Bounds on the spin states of a linear trimer of e_g ions with nine electrons

The cluster has six orbitals and nine electrons, with model parameters in eV:
- ions A, B and C: orbitals z² and x²−y² at ε = 0; U = 1.5, J = 0.3
Each atom has Σ εᵢnᵢ + U Σ nᵢ↑nᵢ↓, plus Kanamori's (U − 5J/2)nᵢnⱼ − 2J Sᵢ·Sⱼ + J(c†ᵢ↑c†ᵢ↓cⱼ↓cⱼ↑ + h.c.) for each pair of its orbitals. The hopping −t Σσ (c†ᵢσ cⱼσ + h.c.) has t = 0.4 for A(z²)–B(z²) and B(z²)–C(z²); t = 0.1 for A(x²−y²)–B(x²−y²) and B(x²−y²)–C(x²−y²).

E(S) is this finite model's lowest energy with total spin S, measured from 9 eV, the rounded minimum without hopping. Which spin is lowest, and how much of the Hilbert space does a proof need?

Bounds are rounded outwards (lower ones down, upper ones up). Unless stated otherwise, differences and percentages come from the printed numbers.

Write n(s) for an atom with n electrons and spin s. The atomic multiplets used below are
- A, B and C: 1(1/2) at 0; 2(1) at 0.6; 2(0) at 1.2 and 1.8; 3(1/2) at 3; 4(0) at 6

Sort the states of spin S into classes by the multiplet on each atom, merging classes that differ by a symmetry of the bond pattern. If a state's parts have lengths xₖ, then ⟨H⟩ ≥ Σ fₖxₖ² − 2Σ τₖₗxₖxₗ, where fₖ is class k's atomic energy and τₖₗ, for l < k, is the norm of the hopping between two classes. So this comparison matrix's lowest eigenvalue bounds E(S) from below. H also conserves the parity of the electron count in each of {A(z²), B(z²), C(z²)} and {A(x²−y²), B(x²−y²), C(x²−y²)}, so each parity sector can have its own matrix, and E(S) is at least the least of their bounds. Numerically a lowest state lies in (even, odd) for S = 1/2 and (odd, even) for S = 3/2. There the matrix has 12 classes for S = 1/2 and four classes for S = 3/2.

class | A B C | f | τ to earlier rows, S = 1/2 | τ to earlier rows, S = 3/2 | x² at the bound, S = 1/2 | true weight
1 | 3(1/2) 3(1/2) 3(1/2) | 0 | – | – | 0.561 | 0.594
2 | 3(1/2) 4(0) 2(1) | 0.6 | 0.418 to 1 | 0.574 to 1 | 0.072 | 0.103
3 | 4(0) 2(1) 3(1/2) | 0.6 | 0.500 to 1 | 0.424 to 1 | 0.132 | 0.090
4 | 4(0) 3(1/2) 2(1) | 0.6 | 0.400 to 2, 0.0500 to 3 | 0.100 to 2, 0.400 to 3 | 0.040 | 0.061
5 | 3(1/2) 4(0) 2(0) | 1.2 | 0.505 to 1 | no such state | 0.045 | 0.033
6 | 4(0) 2(0) 3(1/2) | 1.2 | 0.505 to 1, 0.357 to 4 | no such state | 0.069 | 0.057
7 | 4(0) 3(1/2) 2(0) | 1.2 | 0.357 to 3, 0.400 to 5, 0.250 to 6 | no such state | 0.025 | 0.012
8 | 3(1/2) 4(0) 2(0) | 1.8 | 0.418 to 1 | no such state | 0.014 | 0.013
9 | 4(0) 2(0) 3(1/2) | 1.8 | 0.418 to 1, 0.346 to 4, 0.206 to 7 | no such state | 0.026 | 0.025
10 | 4(0) 3(1/2) 2(0) | 1.8 | 0.346 to 3, 0.206 to 6, 0.100 to 8, 0.0500 to 9 | no such state | 0.006 | 0.004
11 | 4(0) 1(1/2) 4(0) | 3 | 0.693 to 3, 0.412 to 6, 0.100 to 9 | no such state | 0.009 | 0.006
12 | 4(0) 4(0) 1(1/2) | 3 | 0.490 to 4, 0.292 to 7, 0.0707 to 10 | no such state | 0.001 | 0.002

With their entries unrounded, the matrices' lowest eigenvalues are at least −0.870 and −0.506. Next, keep all states below a cut in f. Alone they give an upper bound. Keeping their coupling to the rest, whose own block is replaced by floors from its comparison matrix, gives a lower bound. For S = 1/2 the cuts keep 28 and 64 of 70 states. The last row is a verified diagonalization, and the others took 0.1 s in all.

method | E(1/2) | E(3/2)
classes by charge alone | ≥ −0.918 | ≥ −0.658
classes by multiplet | ≥ −0.989 | ≥ −0.658
classes by multiplet and parity | ≥ −0.870 | ≥ −0.506
cut at 1 eV | [−0.651, −0.364] | [−0.424, −0.423]
cut at 3 eV | [−0.616, −0.589] | [−0.424, −0.423]
all states | [−0.6151, −0.6150] | [−0.4237, −0.4236]

For S = 1/2 the multiplet bound in the sector shown misses the last row's upper end by 0.255 eV, or 41% of |E(1/2)|, which measures the gain from hopping. Making the true state's couplings between classes all negative accounts for 1% of the unrounded slack; that part is interference around loops of classes. Finer classes needn't help: for S = 1/2, splitting the charge classes by multiplet lowers the bound. The ground state is a doublet, and the quartet is 191.3 to 191.5 meV higher. Given its upper bound, the rows down to classes by multiplet and parity already exclude the other spin shown.

With every hopping scaled, the bound by multiplet and parity and a numerical eigenvector give these brackets.

factor | E(1/2) | E(3/2) | width/|E(1/2)|
0.25 | [−0.083, −0.048] | [−0.050, −0.039] | 73%
0.5 | [−0.286, −0.184] | [−0.173, −0.139] | 55%
1.5 | [−1.550, −1.143] | [−0.876, −0.748] | 36%
2 | [−2.266, −1.712] | [−1.259, −1.086] | 32%